Weighted clusters for the spin-1/2 XXZ model on the bond-decorated Union Jack lattice, J = (1, 1, 1), Δ = 3

Spins 1/2 sit on the infinite Union Jack lattice with an extra site on every bond. Its 2D cell has eight sites (A, B, C1, C2, D1 to D4), and C1(−1,0) is C1 shifted by (−1,0) cells. Each cell's twelve bonds form three symmetry classes:
class 1, J₁ = 1: A–C1, A–C1(−1,0), A–C2, A–C2(0,1) (making a connected net)
class 2, J₂ = 1: A–D1, A–D2, A–D3, A–D4(−1,−1) (making four-arm stars)
class 3, J₃ = 1: B–D1, B–D2(0,1), B–D3(1,0), B–D4 (making four-arm stars)
H = Σ J (SˣᵢSˣⱼ + SʸᵢSʸⱼ + Δ SᶻᵢSᶻⱼ) counts each bond once, with Δ = 3 and ħ = 1. Bound the ground-state energy per site, e.

Bounds are rounded outwards (lower ones down, upper ones up). Gaps and percentages come from the printed numbers.

Let t₁, t₂, t₃ be the means of ⟨SˣSˣ + SʸSʸ⟩ over each class and z₁, z₂, z₃ those of ⟨SᶻSᶻ⟩ over each class. Then e = 0.5 t₁ + 0.5 t₂ + 0.5 t₃ + 1.5 z₁ + 1.5 z₂ + 1.5 z₃. One bond splits by its total Sᶻ, with levels −1.25, −0.25, 0.75. Term by term, e ≥ −(3/2) × 1.25 = −1.8750.

Any state bounds e from above. These repeat a unit along the given cell vectors, perhaps with commuting or disjoint gates on top, so that interval arithmetic can evaluate them on the infinite lattice.
optimized unit | repeated by | e ≤
eight unentangled spins | (1,0) (0,1) | −1.125 + 10⁻⁶
eight spins with 12 commuting gates exp(−iθSᶻSᶻ), one a bond, in local axes | (1,0) (0,1) | −1.1655
one 16-site cluster | (1,1) (1,−1) | −1.1557
one 16-site cluster joined by three 4-site gates | (1,1) (1,−1) | −1.1659

For Anderson's cluster bound, spread one cell's total couplings, 4 for t₁, 4 for t₂, 4 for t₃, 12 for z₁, 12 for z₂ and 12 for z₃, over the matching terms in a cluster, to make an operator W. Averaged over its symmetry copies, ⟨W⟩ = 8e in the ground state, so e ≥ λ/8 for its lowest eigenvalue λ. The weights can be tuned, and other terms added with weights that cancel over equivalent places, since neither changes that average. These are five of 38 clusters tried with tuned weights, each the best trade-off of bound and simplicity in its size range, except III, picked as a weaker contrast:
I, D1 with its two neighbours and four further sites: D1, A, B, D4(−1,−1), D4, C1, C2(0,1)
II, D1 with its two neighbours and six further sites: D1, A, B, C1, C2(0,1), D2, D3, D2(0,1), D3(1,0)
III, C1 with its two neighbours and six further sites: C1, A, A(1,0), D1, D2, D3(1,0), D4(0,−1), B, B(0,−1)
IV, a class-3 bond with its four neighbours and six further sites: B, D1, A, D4, A(1,1), D4(−1,−1), D2(0,1), D3(1,0), C1, C2(0,1), C2, C1(−1,0)
V, D1 with its two neighbours and eleven further sites: D1, A, B, D4(−1,−1), D4, C1, C2(0,1), D2, D3, D2(0,1), D3(1,0), A(1,1), C2, C1(−1,0)

The table has certified lower bounds on e, with the number of free weights in brackets. The gap is from a row's best bound to the best trial state's energy, relative to that energy's magnitude, 1.1659.
cluster | sites | bonds by class | equal weights | tuned weights | added pair terms | added four-site terms | gap | seconds
I | 7 | 2+2+2 | −1.2319 | −1.2158 (4) | none free | none free | 4.3% | 0.3
II | 9 | 2+3+3 | −1.2021 | −1.1943 (4) | −1.1901 (8) | not run | 2.1% | 0.5
III | 9 | 2+4+4 | −1.2267 | none free | none free | none free | 5.2% | 0.2
IV | 12 | 4+3+4 | −1.2082 | −1.1781 (10) | −1.1764 (32) | not run | 0.90% | 3
V | 14 | 4+5+4 | −1.1835 | −1.1678 (12) | −1.1664 (46) | not run | 0.043% | 21
On V, tuned weights close 89% of the gap from −1.1835 and added pair terms 8.0%. The 7 sites of I beat the 9 of III by 0.0109.

Number the sites of V from 1 to 14. Each row's terms share its weight evenly.
for | terms | equal weight | mean in a ground state of that W | tuned weight
t₁ | 2–6, 2–7 | 2 | −0.052 | 2
t₁ | 2–13, 2–14 | 2 | −0.052 | 2
t₂ | 1–2 | 0.8 | −0.035 | 0.8
t₂ | 2–4 | 0.8 | −0.040 | 1
t₂ | 2–8, 2–9 | 1.6 | −0.040 | 2
t₂ | 5–12 | 0.8 | −0.250 | 0.2
t₃ | 1–3 | 1 | −0.086 | 1.4
t₃ | 3–5 | 1 | −0.076 | 0.6
t₃ | 3–10, 3–11 | 2 | −0.111 | 2
z₁ | 2–6, 2–7 | 6 | −0.243 | 5.9
z₁ | 2–13, 2–14 | 6 | −0.243 | 6.1
z₂ | 1–2 | 2.4 | −0.238 | 11.8
z₂ | 2–4 | 2.4 | −0.242 | 0.1
z₂ | 2–8, 2–9 | 4.8 | −0.242 | 0.1
z₂ | 5–12 | 2.4 | −0.247 | 0
z₃ | 1–3 | 3 | −0.233 | 6.1
z₃ | 3–5 | 3 | −0.205 | 5.6
z₃ | 3–10, 3–11 | 6 | −0.236 | 0.3
Equal weights let t₂ be −0.250 on 5–12 but −0.035 on the equivalent 1–2. Tuning gives these two terms the weights 0.20 and 0.80, and both means become −0.042 in a mixture of the tuned W's lowest states. For total Sᶻ = 2, 3, 4, 5, 6, W's lowest levels are −9.2872, −9.3375, −9.3425, −9.3384, −3.2054, and no other sector goes below the least of them. With these rounded weights, interval Cholesky factorization proves W ≥ −9.3425, so e ≥ −1.1679. The table's −1.1678 comes from a separate certificate, with the weights tuned to seven decimals.

The best lower bound is the table's entry for V with added pair terms, whose certificate isn't printed. So −1.1664 ≤ e ≤ −1.1659. Quantum Monte Carlo on 800 sites at temperature 1/40 gives an uncertified −1.1661 ± 0.0001.

Retuning cluster IV, without added terms, at other values of Δ gives these bounds, beside some of its uncertified means:
Δ | e ≥ | z₁ | z₂ | z₃
0 | −0.4313 | −0.03 | −0.06 | −0.06
1 | −0.5234 | −0.09 | −0.13 | −0.12
2 | −0.8286 | −0.23 | −0.23 | −0.22
4 | −1.5400 | −0.24 | −0.24 | −0.24
5 | −1.9071 | −0.25 | −0.25 | −0.25
7 | −2.6480 | −0.25 | −0.25 | −0.25
Used as a trial state at another Δ, the original ground state has energy e + (0.5 z₁ + 0.5 z₂ + 0.5 z₃)(Δ − 3), which can't be below that row's bound. Since e ≤ −1.1659, Δ = 7 gives 0.5 z₁ + 0.5 z₂ + 0.5 z₃ ≥ (−2.6480 + 1.1659)/4 ≥ −0.371 and Δ = 2 gives 0.5 z₁ + 0.5 z₂ + 0.5 z₃ ≤ (−0.8286 + 1.1659)/(−1) ≤ −0.337.